A sum of squares for a Heisenberg magnet on a tree of eight sites

Site i has spin sᵢ and spin vector Sᵢ (ħ = 1). Enclose the lowest eigenvalue E₀ of
  (a) H = S₁·S₂ + S₂·S₃ + S₂·S₄ + 4S₄·S₅ + S₄·S₆ + S₆·S₇ + S₆·S₈, with all spins 1/2
  (b) H = S₁·S₂ + S₂·S₃ + S₂·S₄ + 2S₄·S₅ + S₄·S₆ + S₆·S₇ + S₆·S₈, with all spins 1/2

Bounds are rounded outwards (lower ones down, upper ones up). Percentages come from the rounded numbers as printed.

(a) The aim is to write the energy as a constant plus squares A†A, whose means cannot be negative. Write [i j] for 4Sᵢ·Sⱼ. For spins ½, [i j]² = 3 − 2[i j] and [i j][j k] + [j k][i j] = 2[i k]. H is unchanged by the site permutations (1 7 3 8)(2 6) and (1 3). Average the ground state over the group that these generate, and write ≃ between operators that then have equal means. Let K = 4H ≃ 4[1 2] + 2[2 4] + 4[4 5], and take
  A₁ = 12 + [2 4] + 4[4 5] + [4 6]
    A₁² = 198 + 22[2 4] + 64[4 5] + 22[4 6] + 8[2 5] + 2[2 6] + 8[5 6] ≃ 198 + 44[2 4] + 64[4 5] + 16[2 5] + 2[2 6]
  A₂ = [4 6] + 2[5 6]
    A₂² = 15 − 2[4 6] + 4[4 5] − 8[5 6] ≃ 15 − 2[2 4] + 4[4 5] − 8[2 5]
  A₃ = 4 + [6 7] + [6 8]
    A₃² = 22 + 6[6 7] + 6[6 8] + 2[7 8] ≃ 22 + 12[1 2] + 2[1 3]
Let W = 3A₁² + 6A₂² + 20A₃², and compare it with the energy term by term:
operator | coefficient in W | in 60K
[1 2] | 20·12 = 240 | 240
[2 4] | 3·44 + 6·(−2) = 120 | 120
[4 5] | 3·64 + 6·4 = 216 | 240
[2 5] | 3·16 + 6·(−8) = 0 | 0
[2 6] | 3·2 = 6 | 0
[1 3] | 20·2 = 40 | 0
1 | 3·198 + 6·15 + 20·22 = 1124 | 0
So 60K ≃ W − 1124 + 24[4 5] − 6[2 6] − 40[1 3]. As ⟨W⟩ ≥ 0 and each bracket is −3 or 1, 4E₀ ≥ (−1124 − 72 − 6 − 40)/60 = −207/10 = −20.7.

For an upper bound, take the state with
  S₁ + S₃ (spin 1) and S₂ coupled to spin 1/2 up, with scalar product −1 and ⟨S₁ᶻ⟩ = ⟨S₃ᶻ⟩ = 1/3, ⟨S₂ᶻ⟩ = −1/6
  S₇ + S₈ (spin 1) and S₆ coupled to spin 1/2 up, with scalar product −1 and ⟨S₆ᶻ⟩ = −1/6, ⟨S₇ᶻ⟩ = ⟨S₈ᶻ⟩ = 1/3
  the singlet S₄·S₅ = −3/4
In a group of sites at its largest spin p, Sᵢ acts as sᵢ/p times the group's spin, and an inner bond gives sᵢsⱼ. The moments follow from a rule: if spins p and q are coupled to total spin S with Sᶻ = S, the first has the mean z component [S(S+1) + p(p+1) − q(q+1)]/(2S + 2). A bond between separate factors of the state gives ⟨Sᵢᶻ⟩⟨Sⱼᶻ⟩. This gives ⟨H⟩ = −1/2 − 1/2 + 4·(−3/4) − 1/2 − 1/2 = −5.

Hence −5.175 ≤ E₀ ≤ −5, a gap of 3.5% of the trial energy's depth below the spectrum's mean (at 0). Numerically (uncertified) E₀ ≈ −5.0817, so the lower bound has 53% of the slack.

(b) Average as before. Let K = 4H ≃ 4[1 2] + 2[2 4] + 2[4 5], and take
  A₁ = 10 + 2[1 2] + 2[2 3] + [2 4]
    A₁² = 127 + 32[1 2] + 32[2 3] + 18[2 4] + 8[1 3] + 4[1 4] + 4[3 4] ≃ 127 + 64[1 2] + 18[2 4] + 8[1 3] + 8[1 4]
  A₂ = 12 + [2 4] + 4[4 5] + [4 6]
    A₂² = 198 + 22[2 4] + 64[4 5] + 22[4 6] + 8[2 5] + 2[2 6] + 8[5 6] ≃ 198 + 44[2 4] + 64[4 5] + 16[2 5] + 2[2 6]
  A₃ = 3[4 6] + 4[5 6]
    A₃² = 75 − 18[4 6] + 24[4 5] − 32[5 6] ≃ 75 − 18[2 4] + 24[4 5] − 32[2 5]
Let W = 5A₁² + 2A₂² + A₃²:
operator | in W | in 80K
[1 2] | 5·64 = 320 | 320
[2 4] | 5·18 + 2·44 − 18 = 160 | 160
[4 5] | 2·64 + 24 = 152 | 160
[1 3] | 5·8 = 40 | 0
[1 4] | 5·8 = 40 | 0
[2 5] | 2·16 − 32 = 0 | 0
[2 6] | 2·2 = 4 | 0
1 | 5·127 + 2·198 + 75 = 1106 | 0
So 80K ≃ W − 1106 + 8[4 5] − 40[1 3] − 40[1 4] − 4[2 6]. Thus 4E₀ ≥ (−1106 − 24 − 40 − 40 − 4)/80 = −15.175.

For an upper bound, take the state with
  S₁ + S₃ (spin 1) and S₂ coupled to spin 1/2 up, with scalar product −1 and ⟨S₁ᶻ⟩ = ⟨S₃ᶻ⟩ = 1/3, ⟨S₂ᶻ⟩ = −1/6
  S₇ + S₈ (spin 1) and S₆ coupled to spin 1/2 up, with scalar product −1 and ⟨S₆ᶻ⟩ = −1/6, ⟨S₇ᶻ⟩ = ⟨S₈ᶻ⟩ = 1/3
  the singlet S₄·S₅ = −3/4
This gives ⟨H⟩ = −1/2 − 1/2 + 2·(−3/4) − 1/2 − 1/2 = −7/2 = −3.5.

Hence −3.7938 ≤ E₀ ≤ −3.5, a gap of 8.4% of the trial energy's depth below the spectrum's mean (at 0). Numerically E₀ ≈ −3.6405, so the lower bound has 52% of the slack.